Testing second-order perturbation theory for a Coulomb-plus-quadratic potential in five dimensions

(a) A particle in five dimensions has H = −∇² + V with V = r²/3 − 20/r (ħ²/2m = 1). E₀ is its lowest energy with angular momentum ℓ = 3. Let C be the energy through second order in P = r²/3. First order is too high and the second-order term is negative, which suggests E₀ ≥ C. Prove or refute this.
(b) As in (a), with V = r²/3 − 30/r.

Bounds are rounded outwards (lower ones down, upper ones up), and in the proof C is rounded towards E₀. Gaps and percentages come from the rounded numbers as printed.

(a) Writing ψ = r³Yf(r), with Y a spherical harmonic, makes f a radial function in 11 dimensions, with ∇²f = f″ + 10f′/r and weight r¹⁰.

Without P the state is φ = e^(−2r), at energy −4. Averaging over the normalized φ², ⟨rⁿ⁺¹⟩/⟨rⁿ⟩ = (n + 11)/4, so ⟨r²⟩ = 33/4, ⟨r³⟩ = 429/16, ⟨r⁴⟩ = 3003/32 and ⟨r⁵⟩ = 45045/128. Then the first order is ⟨r²/3⟩ = 11/4. The correction gφ solves −∇²g + 4g′ = 11/4 − r²/3, and matching powers gives g = −r³/36 − r²/8. The second order is
  ⟨g(P − 11/4)⟩ = ⟨−r⁵/108 − r⁴/24 + 11r³/144 + 11r²/32⟩ = −5005/1536 − 1001/256 + 1573/768 + 363/128 = −3509/1536
so C = −4 + 11/4 − 3509/1536 = −5429/1536 < −3.5345.

For real W(r), integrating ‖f′ + Wf‖² by parts gives H = A†A + U, with A = d/dr + W and U = V + div W − W², where div W = W′ + 10W/r (it is enough to treat f that vanish near r = 0). As A†A ≥ 0, E₀ ≥ inf U, and a number lies under U if the difference can be written with no negative term. With W = a, U = r²/3 − a² + (10a − 20)/r, and inf U is largest near a = 2.52. For W = 5/2,
  div W = 25/r and W² = 25/4
  U = r²/3 − 25/4 + 5/r
  r(U + 5/2) = r³/3 − 15r/4 + 5 = (r − 2)²(r/3 + 119/96) + (3/32)(r − 2/3)² ≥ 0
so E₀ ≥ −5/2 = −2.5. That exceeds C, so the claim is true here.

Upper bound. The mean energy of any trial state is at least E₀. Take f = φ = r^(5/4) e^(−13r/4), so that f′/φ = 5/(4r) − 13/4. Averaging over the normalized φ², ⟨rⁿ⁺¹⟩/⟨rⁿ⟩ = (2n + 27)/13, so ⟨1/r²⟩ = 169/575, ⟨1/r⟩ = 13/25 and ⟨r²⟩ = 783/169. Then
  kinetic = ⟨169/16 − 65/(8r) + 25/(16r²)⟩ = 169/16 − 169/40 + 169/368 = 6253/920
  potential = ⟨r²/3 − 20/r⟩ = 261/169 − 52/5 = −7483/845
and E₀ ≤ 6253/920 − 7483/845 < −2.0588.

So −2.5000 ≤ E₀ ≤ −2.0588, a gap of 6.6% of the kinetic energy (6.72). Numerically (uncertified) E₀ ≈ −2.06739. On the same scale the lower bound misses it by 6.4%, and the upper by 0.13%. C ≈ −3.53451 lies below the numerical E₀ by 22% of that scale.

(b) Without P the state is φ = e^(−3r), at energy −9. Averaging over the normalized φ², ⟨rⁿ⁺¹⟩/⟨rⁿ⟩ = (n + 11)/6, so ⟨r²⟩ = 11/3, ⟨r³⟩ = 143/18, ⟨r⁴⟩ = 1001/54 and ⟨r⁵⟩ = 5005/108. Then the first order is ⟨r²/3⟩ = 11/9. The correction gφ solves −∇²g + 6g′ = 11/9 − r²/3, and matching powers gives g = −r³/54 − r²/18. The second order is
  ⟨g(P − 11/9)⟩ = ⟨−r⁵/162 − r⁴/54 + 11r³/486 + 11r²/162⟩ = −5005/17496 − 1001/2916 + 1573/8748 + 121/486 = −3509/17496
so C = −9 + 11/9 − 3509/17496 < −7.9783.

With W = kr + b + a/r, U = (1/3 − k²)r² − 2bkr − 2ak − b² + 11k + (−2ab + 10b − 30)/r + (9a − a²)/r², and inf U is largest near a = 0.126, b = 2.75 and k = 0.281. For W = 3r/10 + 27/10 + 3/(20r),
  div W = 33/10 + 27/r + 27/(20r²) and W² = 9r²/100 + 81r/50 + 369/50 + 81/(100r) + 9/(400r²)
  U = 73r²/300 − 81r/50 − 102/25 − 381/(100r) + 531/(400r²)
  r²(U + 159/20) = 73r⁴/300 − 81r³/50 + 387r²/100 − 381r/100 + 531/400 = (73/300)(r² − 243r/73 + 9/4)² + (121/1700)(r − 51/44)² + 1867r²/248200 ≥ 0
so E₀ ≥ −159/20 = −7.95. That exceeds C, so the claim is true here.

Upper bound. Take f = φ = √r·e^(−18r/5), so that f′/φ = 1/(2r) − 18/5. Averaging over the normalized φ², ⟨rⁿ⁺¹⟩/⟨rⁿ⟩ = 5(n + 12)/36, so ⟨1/r²⟩ = 648/1375, ⟨1/r⟩ = 36/55 and ⟨r²⟩ = 325/108. Then
  kinetic = ⟨324/25 − 18/(5r) + 1/(4r²)⟩ = 324/25 − 648/275 + 162/1375 = 14742/1375
  potential = ⟨r²/3 − 30/r⟩ = 325/324 − 216/11 = −66409/3564
and E₀ ≤ 14742/1375 − 66409/3564 < −7.9118.

So −7.9500 ≤ E₀ ≤ −7.9118, a gap of 0.35% of the kinetic energy (10.9). Numerically (uncertified) E₀ ≈ −7.91596. On the same scale the lower bound misses it by 0.31%, and the upper by 0.038%. C ≈ −7.97834 lies below the numerical E₀ by 0.57% of that scale.